A Landau-level droplet of ten spin-polarized fermions at L = 65 with Coulomb repulsion: bounds from smaller clusters

Ten spin-polarized fermions in the plane are restricted to one Landau level, with orbitals of angular momentum 0, 1, 2, … and total angular momentum L = 65, which leaves 530 states. A pair of relative angular momentum m (odd) has the energy V_m = (2m − 1)!!/(2m)!!, which is 1/r in the lowest level, scaled. Bound the least interaction energy E.

Bounds are rounded outwards (lower ones down, upper ones up), the certificate's constant down, and the first term of each S(x) up. Gaps come from the printed numbers.

The energy is Σ V_m n_m, where n_m ≥ 0 is the mean number of pairs with that m, so conditions on the n_m bound it from below. The m of the 45 pairs sum to 10/2 times the part of L that isn't in the centre of mass, so Σ m n_m ≤ 10·65/2 = 325, a mean m ≤ 65/9. The optimum, on the convex hull of V_m, is n₇ = 40 and n₉ = 5, with V₇ = 429/2048 and V₉ ≈ 0.1855, so E ≥ 40·(429/2048) + 5·0.1855 → 9.30.

The guiding-centre structure factor at wave number √x is a mean square. Averaged over directions, that says S(x) = 5 exp(x/2) + Σ n_m L_m(x) ≥ 0, with Laguerre's L_m. With the first term rounded up, that optimum has S(0.5) ≈ 6.43 + 40·(−0.518) + 5·(−0.453) ≈ −16.6. Imposing it at 19 points up to x = 5 gives 11.48, at n₁ ≈ 3.52, n₃ ≈ 19.00, n₉ ≈ 14.72 and n₁₇ ≈ 7.77 (rounded afterwards). The rounded certificate is V_m ≥ 0.4251 − 0.0179 m + 0.223 L_m(0.5) + 0.0392 L_m(1.5) for m = 1, 3, …, 65, so E ≥ 45·0.4251 − 0.0179·325 − 0.223·6.43 − 0.0392·10.59 ≥ 11.46. The unrounded certificate, which isn't printed, proves the stronger 11.48.

Clusters give another bound. Let e_k(M) be the least energy of k particles with angular momentum M. Any k of the ten have the same energy per pair as the whole, and a mean internal M ≤ 65(k − 1)/9, so the lower convex hull of e_k over all M ≤ 65 bounds that energy. Only M near the mean are listed, but the hull also takes in the others, bounded by diagonalization or by the hull for k − 1.
k = 3, mean M ≤ 130/9: for M = 10 to 19, e₃ ≥ 0.8085, 0.7785, 0.6986, 0.6986, 0.6823, 0.6234, 0.6234, 0.6117, 0.5682, 0.5682. The hull rests on M = 12 and 15, so E ≥ (45/3)·[(5/27)·0.6986 + (22/27)·0.6234] ≥ 9.55.
k = 4, mean M ≤ 65/3: for M = 17 to 26, e₄ ≥ 1.6131, 1.4733, 1.4733, 1.4423, 1.4038, 1.3289, 1.3289, 1.305, 1.2838, 1.219. The hull rests on M = 18 and 22, so E ≥ (45/6)·[(1/12)·1.4733 + (11/12)·1.3289] ≥ 10.05.
k = 5, mean M ≤ 260/9: for M = 24 to 33, e₅ ≥ 2.6774, 2.5357, 2.5227, 2.4924, 2.4533, 2.4124, 2.2875, 2.2875, 2.2562, 2.2183. The hull rests on M = 25 and 30, so E ≥ (45/10)·[(2/9)·2.5357 + (7/9)·2.2875] ≥ 10.54.

From above, the best single configuration, in the orbitals 2, 3, 4, 5, 6, 7, 8, 9, 10, 11, has n₁, n₃, …, n₁₅ ≈ 9.35, 5.79, 5.79, 5.51, 5.32, 4.61, 3.45, 2.42 and, from all its unrounded n_m, E ≤ 12.08. Diagonalization gives 7.68, 8.51, 7.20, 5.67, 4.07, 3.00, 2.48, 2.08 and E ≤ 11.96.
bound | largest matrix | E ≥ | gap/11.96 | time
pairs | 1 | 9.30 | 22% | –
pairs and S(x) | 1 | 11.48 | 4.0% | 40 ms
k = 3 | 30 | 9.55 | 20% | 10 ms
k = 4 | 169 | 10.05 | 16% | 70 ms
k = 5 | 918 | 10.54 | 12% | 1 s

For L = 62 to 67, the best of these methods, rerun at each L, put E in [11.75, 12.22], [11.66, 12.10], [11.57, 12.08], [11.48, 11.96], [11.39, 11.83], [11.30, 11.77].